A moment bootstrap for the spinless t–V model on the honeycomb lattice with second-neighbour bonds at n = 1/2

Spinless fermions move on an infinite two-dimensional lattice with sites A and B in each cell. Each cell's bonds, with the far end's cell offset in brackets, are of two types:
  α (first neighbours): A–B, B–A(1,0), B–A(0,1), with t = 1, V = 1
  β (second neighbours): A–A(1,0), B–B(1,0), A–A(0,1), B–B(0,1), A–A(1,−1), B–B(1,−1), with t = −0.5, V = 0.5
Each site has nine bonds.

  H = Σ_bonds [−t T_ij + V q_i q_j],

with T_ij = c†_i c_j + h.c. and q_i = n_i − ½. There are n = 1/2 fermions per site, or 1 per cell, and e is the ground-state energy per site. Which families of operators raise the lower bound on e most?

Bounds on e are rounded outwards (lower ones down, upper ones up), and a tiny safety margin can shift even round values. Gaps and percentages come from the rounded bounds.

For any operators O_a, the matrix ⟨O_a† O_b⟩ is positive semidefinite. The expectation values (moments) of a ground state averaged over the symmetries of H obey this. So the least energy of all symmetric moments that do, and that have the given density, is a lower bound, which a sum of squares certifies. Sites are named by position, so B10 is site B of cell (1,0). The equation of motion
  [c(A11), H] = 0.5 [c(A01) + c(A02) + c(A10) + c(A12) + c(A20) + c(A21)] − [c(B01) + c(B10) + c(B11)] + 0.5 [q(A01) + q(A02) + q(A10) + q(A12) + q(A20) + q(A21)] c(A11) + [q(B01) + q(B10) + q(B11)] c(A11)
suggests which O to try.

Positive density matrices on single bonds, kept throughout, give e ≥ −3.7501. At that optimum the amplitudes g = ⟨c†_i c_j⟩ around a site have Σg² = 9 × 0.500² ≈ 2.250, above Pauli's limit ⟨n⟩(1 − ⟨n⟩) = 0.500 × 0.500 ≈ 0.250. Operators are taken from windows: those of radius 0 to 3, counted in bonds, around the site A00 hold 1, 10, 31 and 64 sites. Taking as O every c_i and c†_i in the largest window gives −1.5764. With windows of radius 0, 1, 2 and 3 this bound is −3.7501, −1.7297, −1.5884 and −1.5764.

Upper bounds come from trial states. Uncorrelated sites, filled at random, have energy 0. A Hartree–Fock state with about equal densities on all sites gives e ≤ −0.8954. Separate strips holding 22/27 of the bonds, in matrix-product states of bond dimension 50, give e ≤ −0.8403. A gap is the distance from a lower bound to −0.8954, relative to the energy 0.8954 gained over the uncorrelated sites.

Each round now tries every remaining family and keeps the best. One-site operators fill the window of radius 2, and the others that of radius 1, which has 24 bonds. Here a pair i, j is a bond; a triple i, j, k is any three connected sites; l is two bonds from i. Adjoints are included. The 6-site ρ is the density matrix of the sites B00 A01 B01 A10 B10 A11. A ground state also has ⟨[H, O]⟩ = 0, which is tried for number-conserving O of low degree whose equation needs no new moments. Each entry is the rise of the rounded lower bound, in percent of the distance 0.6810 from −1.5764 to the upper bound, and 0 stands for anything under 0.05.
family | new moments at first | round 1 | round 2 | round 3
{n_i, c†_i c_j} | 108 | 83.2 | 0.6 | kept
c_i c_j | 33 | 69.2 | 0 | 0
q_i c_j | 231 | 89.7 | kept | kept
c_i c_j c_k | 460 | 73.4 | 0 | 0.2
c†_i c_l | 63 | 0 | 0 | 1.5
c_i c_l | 43 | 0 | 0 | 0
6-site ρ | 61 | 76.7 | 0.1 | 0.1
⟨[H, O]⟩ = 0 | 0 | no equations | 0 | 0.2
Once {n_i, c†_i c_j} is in, the gain from c†_i c_l grows from 0% to 1.5%. Most of what {n_i, c†_i c_j} offered in round 1 is also supplied by q_i c_j. Most of what 6-site ρ offered in round 1 is also supplied by q_i c_j.

In the ladder each row adds to those above it. The last columns are some uncertified means at one optimum. Sums and limits use their unrounded values.
added | moments | largest matrix | seconds for this solve alone | lower bound | gap | T_ij on α | q_i q_j on α | T_ij on β | q_i q_j on β | Σg² | Pauli's limit
bonds only | 5 | 2 | <0.1 | −3.7501 | 319% | 1.000 | −0.250 | −1.000 | −0.250 | 2.250 | 0.250
c_i | 39 | 64 | 0.1 | −1.5764 | 76% | 0.413 | −0.250 | −0.138 | −0.250 | 0.156 | 0.250
q_i c_j | 270 | 112 | 0.6 | −0.9656 | 7.8% | 0.409 | −0.073 | −0.125 | −0.037 | 0.149 | 0.250
{n_i, c†_i c_j} | 359 | 112 | 0.7 | −0.9612 | 7.3% | 0.416 | −0.073 | −0.120 | −0.032 | 0.151 | 0.250
c†_i c_l | 448 | 122 | 1 | −0.9509 | 6.2% | 0.416 | −0.070 | −0.121 | −0.027 | 0.152 | 0.250
all the others at once | 745 | 122 | 2 | −0.9499 | 6.1% | 0.415 | −0.068 | −0.123 | −0.027 | 0.152 | 0.250

From the bound −0.9509 after round 3, leaving out c_i costs 0.0695; q_i c_j costs 0.0292; {n_i, c†_i c_j} costs 0.0147; c†_i c_l costs 0.0103.

The gap 0.0545 of the best bound splits among the terms of H by the difference of their uncertified means:
term | coefficient per site | mean in the bound | in the best trial state | part of the gap
T_ij on α bonds | −1.5 | 0.4150 | 0.4816 | −0.100
q_i q_j on α bonds | 1.5 | −0.0679 | −0.0580 | 0.015
T_ij on β bonds | 1.5 | −0.1229 | −0.0565 | 0.100
q_i q_j on β bonds | 1.5 | −0.0275 | −0.0008 | 0.040

Result: −0.9499 ≤ e ≤ −0.8954, a gap of 6.1%.